The Hartree–Fock weight in nitrogen trifluoride, from energy moments

Nitrogen trifluoride, NF₃, has three equal bonds from N, spaced evenly about the z axis at the polar angle ∠FNz, one of them in the yz plane. It has N–F = 1.37 Å and ∠FNz = 64°. Ĥ is the Coulomb Hamiltonian of 14 electrons (20 more are frozen) in 10 orbitals: 5a₁² 4e⁴ 5e⁴ 1a₂² 6a₁² of Hartree–Fock (RHF) in cc-pVDZ, and the 3 virtual combinations closest to the STO-3G space. Its rounded integrals define a finite-basis problem, not the continuum one. Energies are in mEh, with totals counted from E(RHF) = −352.552 Eh. The Fock levels are 5a₁ −844 (69% on F), 4e −738 (98% on F), 5e −680 (98% on F), 1a₂ −679 (100% on F), 6a₁ −555 (52% on N), 6e 307 (62% on N) and 7a₁ 320 (52% on F). Percentages are uncertified weights of orbitals on sets of like atoms and, below, of vectors in excitations i → a of the RHF determinant (only the largest are listed).

ψ is the lowest of 2510 ¹A′ states (in Cs), with energy E₀. Bound w = |⟨Φ|ψ⟩|², for the RHF determinant Φ, from its Lanczos coefficients a_k (diagonal) and b_k, which encode its energy moments, and a sharp floor under the second level. Bounds are rounded outwards. Widths are taken from the printed bounds; other table entries, intermediate steps and diagnostics use unrounded values.

As exceptions, (V/D)², the share of the variance and the share of the slack come from the printed numbers.

The second ¹A′ level (70% 6a₁ → 6e), rounded down, is β = 352. A verified Cholesky factorization of Ĥ − β plus a rank-one term proves that only ψ lies below it (this step needs the whole matrix, and is not timed below). So w is Φ's whole weight below 352. These are the heaviest excitations in ψ, each with the norm V and mean energy D of its part of ĤΦ, and the first-order weight (V/D)² (all uncertified):
excitation | coupling V | energy D | (V/D)² | weight in ψ
6a₁² → 6e² | 78 | 953 | 0.0067 | 0.0067
5e 6a₁ → 6e 7a₁ | 62 | 1114 | 0.0031 | 0.0032
5e² → 7a₁² | 70 | 1396 | 0.0025 | 0.0026
6a₁ → 7a₁ | 0 | – | 0 | 0.0023
5e² → 6e 7a₁ | 59 | 1418 | 0.0017 | 0.0018

Their V² make up 37% of the variance, b₁² = 221.09². With a₁ = 0, Cantelli's inequality gives w ≥ 352²/(352² + 221.09²) ≈ 0.717. Next, a₂ = 1445.93, so the Ritz values are 722.965 ∓ √(722.965² + 221.09²) = −33.05 and 1478.98. As E₀ is below the first, averaging (Ĥ − 1478.98)² in Φ gives w ≤ (221.09² + 1478.98²)/1512.03² ≈ 0.979 (Gauss). For the other side, the pivots of the Lanczos matrix minus β start from d₁ = −352, with d₂ = 1445.93 − 352 + 221.09²/352 = 1232.8. Closing the chain with a* = β + b₂²/d₂ = 352 + 570.02²/1232.8 = 615.6 makes β an eigenvalue, with the levels −48.6, 352 and 1758.1 (Gauss–Radau) and the lowest eigenvector (1, −0.2199, 0.1887). No spectrum with these moments has less weight below β (Chebyshev–Markov–Stieltjes), so w ≥ 1/(1 + 0.2199² + 0.1887²) ≈ 0.922.

Repeating this for 10 steps (57 ms to find a_k and b_k), the lowest levels also enclose E₀ (Lehmann, Ritz). The last column uses the uncertified w = 0.96567:
k | a_k | b_k | d_k | a* | E₀ ≥ | E₀ ≤ | w ≥ | w ≤ | width/(1 − w)
1 | 0 | 221 | −352 | 213 | −138.9 | 0 | 0.717 | 1 | 8.2
2 | 1446 | 570 | 1233 | 616 | −48.7 | −33.0 | 0.922 | 0.979 | 1.7
3 | 2460 | 1261 | 1844 | 1215 | −40.0 | −36.1 | 0.955 | 0.973 | 0.52
4 | 3115 | 1932 | 1900 | 2317 | −38.7 | −37.0 | 0.9616 | 0.9702 | 0.25
5 | 4379 | 2357 | 2063 | 3045 | −38.25 | −37.49 | 0.9636 | 0.9684 | 0.14
6 | 5332 | 2296 | 2287 | 2656 | −38.09 | −37.74 | 0.9646 | 0.9671 | 0.073
7 | 4376 | 1655 | 1720 | 1945 | −38.01 | −37.88 | 0.9651 | 0.9663 | 0.035
8 | 3805 | 1787 | 1860 | 2069 | −37.976 | −37.927 | 0.96542 | 0.96590 | 0.014
9 | 4243 | 1816 | 2174 | 1868 | −37.961 | −37.942 | 0.96556 | 0.96576 | 0.0058
10 | 3924 | 1754 | 2057 | 1847 | −37.9550 | −37.9480 | 0.965625 | 0.965708 | 0.0024

At k = 3, 59% of the slack is in the lower bound, whose spectrum puts 0.025 at 352. The true second level has no weight, and the heaviest excited levels have 0.0027 at 366 (67% 6a₁ → 7a₁), 0.0055 at 433 (42% 5e → 6e) and 0.0025 at 1220 (8.1% 5a₁ 4e → 6e 7a₁), uncertified. Lowering β to 157 or 40 would leave w ≥ 0.917 or 0.729. Knowing E₀ = −37.95 would give Eckart's w ≥ 352/389.95 ≈ 0.902, and Gordon's w ≤ 1/(1 + (37.95/221.09)²) ≈ 0.972, and then [0.9597, 0.9682] at k = 2, [0.9642, 0.9667] at k = 3 and [0.96509, 0.96606] at k = 4.